Dicke model of 2 qubits with a diamagnetic term and a direct dipole coupling

N = 2 qubits with Pauli matrices X, Y, Z couple to an untruncated mode through q = a + a† and y = ΣXᵢ/√N. In units of a's quantum,
H = a†a + 0.75ΣZᵢ + 0.25q² + 0.2qy + 0.5y².
Enclose the ground energy E over all spin sectors, and ⟨q²⟩.

Bounds are rounded outwards (lower ones down, upper ones up), and product states' energies are rounded up. Gaps and percentage errors come from the printed numbers.

With |A|² = A†A, a†a = |a − a†|²/4 + q²/4 − 1/2, so the commuting coordinates x = (q, y) have the potential xᵀKx/4, with K = [2, 0.4; 0.4, 2]. The qubits' splitting is Δ = 1.5. If their total spin were an oscillator (Holstein–Primakoff), the squared frequencies would be the eigenvalues of diag(1, 1.5)(K + diag(0, 1.5)), so z² − 7.25z + 10.26 = 0 and z ≈ 1.93, 5.32. The unrounded roots estimate E as (Σ√z − 2.5)/2 − 1.5 ≈ −0.90228. A product state with ⟨X⟩ = 0, and each mode in its best Gaussian state, gives E ≤ −0.79289. Ritz's method on 243 permutation-symmetric states about it gives E ≤ −0.87961, a gain of C ≈ 0.0867.

From below, subtract |A|²/4 for one operator A on each mode and each qubit, as if the ground state were a Gaussian in x.
For a: A = (a − a†) + 1.4q + 0.12y. Its commutator leaves (1.4 − 1)/2 = 0.2.
For a qubit: A = −icY + 0.87(X − y/√2) + (0.13q + 1.65y)/√2. Its own X has the weight 0.87 + (1.65 − 0.87)/2 = 1.26, so c = 1.5/1.26 ≈ 1.190476 makes the commutator supply 0.75Z. In the sum over the group, Σ(X − y/√N)² = N − y² and its cross terms cancel, so the group costs 2(c² + 0.87²)/4 ≤ 1.08707.
Let W's rows be the linear forms in x that end each A. What is left of K is
K + diag(0, 0.87²) − WᵀW = [0.0231, 0.0175; 0.0175, 0.02].
That is positive semidefinite, with the nonzero pivots 0.023, 0.0067, so E ≥ 0.2 − 1.08707 = −0.88707.

With more digits, and with parts of W left out:
restriction | lower bound | gap/C | time
no x in the mode's A (adiabatic) | −1.582 | 8.1 | 20 ms
W diagonal | −1.020 | 1.6 | 20 ms
no q in the qubits' A | −0.8879 | 0.096 | 20 ms
no y in the mode's A | −0.8845 | 0.056 | 20 ms
no restriction | −0.87997 | 0.0042 | 20 ms
The oscillator estimate is too low by 26% of C.

Re-optimized squares give H + 0.05q² ≥ −0.84506 and H − 0.05q² ≥ −0.91672. Subtracting E ≤ −0.87961 and dividing shows 0.691 ≤ ⟨q²⟩ ≤ 0.7422 in the ground state, where a's vacuum has 1.

With one thing changed, and C taken afresh in each row:
change | product state's energy (⟨X⟩ = 0) | oscillator estimate | E | gap/C
mode–qubit couplings × 0.25 | −0.792893 | −0.897562 | [−0.874401, −0.874378] | 2.8e-4
× 0.5 | −0.792893 | −0.898501 | [−0.875507, −0.875418] | 0.0011
× 0.75 | −0.79289 | −0.90007 | [−0.87736, −0.87716] | 0.0024
× 1.5 | −0.79289 | −0.90868 | [−0.88753, −0.88674] | 0.0084
× 2 | −0.7928 | −0.9178 | [−0.8984, −0.8970] | 0.013
each N × 4 | −5.29289 | −5.40228 | [−5.39779, −5.39702] | 0.0074
each N × 20 | −29.29289 | −29.40228 | [−29.40143, −29.40126] | 0.0016